Quantum free energy of a quartic–sextic well at T = 1

With ħ and Boltzmann's constant 1, H = p²/2 + V on the whole line, and V = (1/4)x⁶ + x⁴ + (1/2)x². Bound F = −T ln Z, where Z = tr e^(−H/T).

Bounds are rounded outwards (lower ones down, upper ones up), and the gaps between them come from the printed numbers, unless stated otherwise.

Take a Gaussian state centred at 0 with variances 1/4 in x and 3/2 in p. By Wick, ⟨x⁶⟩ = 15/64, ⟨x⁴⟩ = 3/16 and ⟨x²⟩ = 1/4, so ⟨H⟩ = 3/4 + 15/256 + 3/16 + 1/8 = 287/256. The variances' product is (n + ½)² = 3/8, and that Bose occupation n gives the entropy S = (n + 1)ln(n + 1) − n ln n ≈ 0.3641. Any state has ⟨H⟩ − TS ≥ F (Gibbs–Bogoliubov), so F ≤ 0.7570.

Oscillator states |n⟩ of frequency 7/3 have ⟨H⟩ ≈ 0.0491983n³ + 0.349308n² + 1.75486n + 0.865130, whose lowest values are 0.865, 3.018, 6.166, 10.602, 16.622. By Peierls's inequality their Boltzmann factors sum to at most Z, so all those with n ≤ 39 together give F ≤ 0.7508.

From below, V = (71/50)x² − 24/125 + P with P = ((1/4)x² + 6/5)(x² − 2/5)² ≥ 0. Dropping P lowers every level, and leaves a harmonic well with floor −24/125 and ω² = 71/25. The floor plus T ln(2 sinh(ω/2T)), about −0.19200 + 0.63755, gives F ≥ 0.4455.

Golden–Thompson, tr e^(A+B) ≤ tr e^A e^B, puts F above its classical value: Z ≤ √(T/2π) ∫e^(−V/T). The first factor is 0.39894, and interval arithmetic puts the integral at most 1.5033, so F ≥ 0.5112. Keeping ω²x²/2 with the kinetic energy, for ω = 2, Mehler's kernel gives Z ≤ √(ω/(2π sinh(ω/T))) ∫exp((κx² − V)/T) with κ = ω²/2 − Tω tanh(ω/2T) ≈ 0.4768. The first factor is 0.29625, and with κ unrounded the integral is at most 1.7128, so F ≥ 0.6784.

Jensen's inequality for paths about their centroid (Feynman–Hibbs) smears V with variance 1/(12T) = 1/12 into (1/4)x⁶ + (21/16)x⁴ + (69/64)x² + 149/2304. The same formula then bounds Z from below, with an integral of at least 1.1948, so F ≤ 0.7410. Binding paths to their centroid with frequency ω = 5/2 (Feynman–Kleinert) cuts the variance to v = (T/ω²)(u coth u − 1) ≈ 0.07577, where u = ω/2T, and adds T ln(sinh u/u) − ω²v/2 ≈ 0.01128. The potential is then about 0.25x⁶ + 1.284x⁴ + 1.019x² + 0.06802. Unrounded, it gives an integral of at least 1.2081, so F ≤ 0.7299.

Another split, picked for its gap in a larger basis, is V = (15/2)x² − 8 + P with P = ((1/4)x² + 2)(x² − 2)². Now keep P, and let Π project on the harmonic well's lowest states. The levels of ΠHΠ bound F from above. Replacing P by the smaller PΠ(ΠPΠ)⁻¹ΠP (Bazley–Fox) bounds it from below, and changes only finitely many harmonic levels, so the rest sum exactly. Gaps are relative to the estimated mean energy above V's minimum, Δ ≈ 1.11.
states | F ≥ | F ≤ | gap/Δ | time
2 | 0.122 | 0.997 | 79% | <0.01 s
4 | 0.719 | 0.735 | 1.4% | <0.01 s
6 | 0.7227 | 0.7241 | 0.13% | <0.01 s
8 | 0.72297 | 0.72320 | 0.021% | <0.01 s
12 | 0.7230069 | 0.7230103 | 0.00031% | <0.01 s
16 | 0.7230073 | 0.7230074 | 9.0×10⁻⁶% | <0.01 s
With 8 states the first levels lie in [0.8469, 0.8471], [2.9372, 2.9374], [5.67, 5.69], [8.88, 8.90], [12.43, 12.62]. With the first split, 12 states would leave an unrounded gap of 0.032% of Δ. That split's harmonic bound beats the first row's lower bound.

These are the bounds on F over a range of temperatures, with each simple method's parameters chosen anew.
T | harmonic: F ≥ | classical: F ≥ | Mehler: F ≥ | 16 states | Gaussian: F ≤ | Peierls: F ≤ | Hibbs: F ≤ | Kleinert: F ≤
4 | −3.113 | −2.260 | −2.179 | [−2.143, −2.142] | −1.910 | −2.018 | −2.140 | −2.141
2 | −0.413 | −0.069 | 0.046 | [0.086, 0.087] | 0.177 | 0.147 | 0.093 | 0.090
1 | 0.445 | 0.511 | 0.678 | [0.723, 0.724] | 0.757 | 0.751 | 0.741 | 0.730
1/2 | 0.639 | 0.537 | 0.786 | [0.839, 0.840] | 0.858 | 0.859 | 0.911 | 0.852
1/4 | 0.660 | 0.414 | 0.774 | [0.846, 0.847] | 0.863 | 0.863 | 1.244 | 0.862